Three qubits on a triangle with Heisenberg exchange, and two modes with anisotropic coupling

With Pauli matrices X, Y, Z and untruncated oscillators a and b, in units of a's quantum,
H = 0.5(Z₁ + Z₂ + Z₃) − 0.5(X₁X₂ + Y₁Y₂ + Z₁Z₂ + X₁X₃ + Y₁Y₃ + Z₁Z₃ + X₂X₃ + Y₂Y₃ + Z₂Z₃) + a†a + b†b + [(0.4(X₁ − X₂ + X₃) + 0.2i(Y₁ − Y₂ + Y₃))a† + h.c.] + [(0.5(X₁ − X₃) + 0.25i(Y₁ − Y₃))b† + h.c.].
Bound the ground energy E from below, by sums of squares and by constraints on the ground state's moments.

Bounds are rounded outwards (lower ones down, upper ones up). Gaps and percentages come from the printed numbers, unless stated otherwise.

H is real and commutes with Z₁Z₂Z₃(−1)^(a†a + b†b) and the relabelling (3 → 1, 1 → 3, b → −b). A Ritz state with up to 8 quanta gives E ≤ −3.49077172, which is S ≈ 0.491 below the uncoupled level at −3.000. Dropping the squares A†A with A = 0.4(X₁ − X₂ + X₃) + 0.2i(Y₁ − Y₂ + Y₃) + a and A†A with A = 0.5(X₁ − X₃) + 0.25i(Y₁ − Y₃) + b leaves −1.225 + 0.91(Z₁ + Z₃) + 0.66Z₂ − 0.18(X₁X₂ + X₂X₃) − 0.42(Y₁Y₂ + Y₂Y₃) − 0.5(Z₁Z₂ + Z₁Z₃ + Z₂Z₃) − 0.32X₁X₃ − 0.455Y₁Y₃, so E ≥ −5.2385, a gap of 3.6 S.

Any other squares A†A may be dropped too, if what remains acts on the qubits alone. Letting A combine a, a†, b, b† and qubit operators of the same symmetry gives −3.5257, closing 98% of that gap. Further terms in A, the best pair first, with the runners-up in brackets:
Z₁Z₂Z₃b and Z₁Z₂Z₃b†: −3.5193, 98% closed (in their place, the pair with Z₁Z₃b would reach about −3.5196 and that with Z₁Z₃a −3.5211).
X₁X₃b and X₁X₃b†: −3.5123, 99% closed (in their place, the pair with Y₁Z₂Y₃b would reach about −3.5123 and that with Y₁Y₃b −3.5124).

Pruned and rounded, such a certificate is H = R + Σ Qᵢⱼvᵢ†vⱼ, with Q positive semidefinite and given by its lower triangle:
v = (X₁ + X₃, i(Y₁ + Y₃), X₂, iY₂, a, a†),
Q = [0.256; −0.232, 0.242; −0.257, 0.235, 0.26; 0.247, −0.255, −0.25, 0.27; 0.185, −0.029, −0.182, 0.041, 0.78; 0.215, −0.229, −0.218, 0.241, 0, 0.22].
v = (X₁ − X₃, i(Y₁ − Y₃), i(Y₁Z₂ − Z₂Y₃), i(Y₁Z₃ − Z₁Y₃), b, b†),
Q = [0.498; −0.018, 0.064; 0.326, 0, 0.217; 0.116, 0, 0.077, 0.028; 0.215, 0.204, 0.18, 0.064, 0.814; 0.285, −0.046, 0.18, 0.064, 0, 0.186].
Expanding reproduces H's terms with oscillators, here up to adjoints and relabelling:
X₁a: 0.185 + 0.215 = 0.4
iY₁a: 0.029 − 0.229 = −0.2
X₂a: −0.182 − 0.218 = −0.4
iY₂a: −0.041 + 0.241 = 0.2
X₁b: 0.215 + 0.285 = 0.5
iY₁b: −0.204 − 0.046 = −0.25
a†a: 0.78 + 0.22 = 1
b†b: 0.814 + 0.186 = 1
iY₁Z₂b: −0.18 + 0.18 = 0
iY₁Z₃b: −0.064 + 0.064 = 0
What remains is R = −3.546 + 0.014(X₁X₂ + X₂X₃) + 0.01(Y₁Y₂ + Y₂Y₃) − 0.002(Z₁Z₂ + Z₂Z₃) + 0.04X₁X₃ + 0.042Y₁Y₃ − 0.036Z₁Z₃, whose lowest eigenvalue gives E ≥ −3.592. This short version closes 94% of the first gap.

Allowing every A that is linear in the oscillators is the same as minimizing ⟨H⟩ over moments of degree 2 with all ⟨A†A⟩ ≥ 0, and gives −3.490808. An eigenstate also has ⟨[H, O]⟩ = 0, which that optimum violates. Of the most violated cases, these four gain most, with shares from unrounded bounds:
[H, X₁b] = −0.5 + 0.25Z₁ + 0.5X₁X₃ + 0.25iX₁Y₃ − X₁b + iY₁b − i(Y₁Z₂b − Z₁Y₂b + Y₁Z₃b − Z₁Y₃b) − 0.4(Z₁ab − Z₁a†b) − 0.5(Z₁b² − Z₁b†b) has the mean 3.8e-4. Imposed alone, it closes under 1% of what is left.
[H, X₁Z₂b] = −0.5Z₂ + 0.25Z₁Z₂ + 0.5X₁Z₂X₃ + 0.25iX₁Z₂Y₃ − i(Y₁b − Y₂b) − X₁Z₂b + iY₁Z₂b − i(X₁X₂Y₃b − X₁Y₂X₃b + Y₁Z₂Z₃b − Z₁Z₂Y₃b) − 0.4(X₁X₂ab − X₁X₂a†b + Z₁Z₂ab − Z₁Z₂a†b) + 0.8i(X₁Y₂ab + X₁Y₂a†b) − 0.5(Z₁Z₂b² − Z₁Z₂b†b) has the mean −3.8e-4. Imposed alone, it closes under 1% of what is left.
[H, iY₁b] = 0.25 − 0.5Z₁ + 0.5iY₁X₃ − 0.25Y₁Y₃ + X₁b − iY₁b − X₁Z₂b + Z₁X₂b − X₁Z₃b + Z₁X₃b − 0.8(Z₁ab + Z₁a†b) − Z₁b² − Z₁b†b has the mean 3.4e-4. Imposed alone, it closes under 1% of what is left.
[H, iY₁Z₂b] = 0.25Z₂ − 0.5Z₁Z₂ + 0.5iY₁Z₂X₃ − 0.25Y₁Z₂Y₃ − X₁b + X₂b + X₁Z₂b − iY₁Z₂b − X₁Z₂Z₃b + Y₁X₂Y₃b − Y₁Y₂X₃b + Z₁Z₂X₃b − 0.4i(Y₁X₂ab − Y₁X₂a†b) − 0.8(Y₁Y₂ab + Y₁Y₂a†b + Z₁Z₂ab + Z₁Z₂a†b) − Z₁Z₂b² − Z₁Z₂b†b has the mean −3.4e-4. Imposed alone, it closes under 1% of what is left.
A ground state has ⟨O†[H, O]⟩ ≥ 0 as well, since O cannot lower its energy. The cases that limit the fourth moments are
O = a²: ⟨0.8(X₁a†²a − X₂a†²a + X₃a†²a) + 0.4i(Y₁a†²a − Y₂a†²a + Y₃a†²a) + 2a†²a²⟩ ≤ 0.
O = ab: ⟨0.5(X₁a†b†a − X₃a†b†a) + 0.25i(Y₁a†b†a − Y₃a†b†a) + 0.4(X₁a†b†b − X₂a†b†b + X₃a†b†b) + 0.2i(Y₁a†b†b − Y₂a†b†b + Y₃a†b†b) + 2a†b†ab⟩ ≤ 0.
O = b²: ⟨X₁b†²b − X₃b†²b + 0.5i(Y₁b†²b − Y₃b†²b) + 2b†²b²⟩ ≤ 0.

In the table O runs over the products whose commutator fits the degree, and ⟨Oᵢ†[H, Oⱼ]⟩ is a positive matrix.
constraints | moments | lower bound | gap/S | time
degree 2: squares | 137 | −3.490808 | 7.4e-5 | 40 ms
and [H, O] | 137 | −3.490791 | 3.9e-5 | 40 ms
and O†[H, O] | 137 | −3.490791 | 3.9e-5 | 0.2 s
degree 4: squares alone | 595 | −3.490808 | 7.4e-5 | 0.8 s
and O†[H, O] for O = a², ab, b² | 595 | −3.4907790 | 1.5e-5 | 1 s
and [H, O] | 595 | −3.4907742 | 5.1e-6 | 1 s
and O†[H, O] | 595 | −3.49077203* | 6.3e-7 | 20 s
*Proved, but the solver was too inaccurate to tell whether these constraints give more.
Squares of degree 4 alone gain nothing, as their quartic terms cannot cancel. The solver's residuals are bounded with the ground state's ‖aᵏψ‖ ≤ 1.8ᵏ and ‖bᵏψ‖ ≤ 1.5ᵏ, which follow from taking those powers for O. Maximizing ⟨H⟩ under the last row's constraints gives E ≤ −3.4907710 with no trial state.

With ⟨H⟩ held below the Ritz bound, the sixth row encloses these moments of the equal mixture of ground states:
moment | first row's optimum (uncertified) | proved
⟨Z₁⟩ | −0.890 | [−0.8901, −0.8900]
⟨Z₂⟩ | −0.976 | [−0.9766, −0.9765]
⟨X₁X₂⟩ | −0.071 | [−0.0709, −0.0708]
⟨Y₁Y₂⟩ | 0.015 | [0.0148, 0.0149]
⟨Z₁Z₂⟩ | 0.878 | [0.8777, 0.8778]
⟨X₁X₃⟩ | −0.003 | [−0.0025, −0.0024]
⟨Y₁Y₃⟩ | 0.029 | [0.0290, 0.0291]
⟨Z₁Z₃⟩ | 0.799 | [0.7990, 0.7991]
⟨X₁a⟩ | −0.188 | [−0.1877, −0.1876]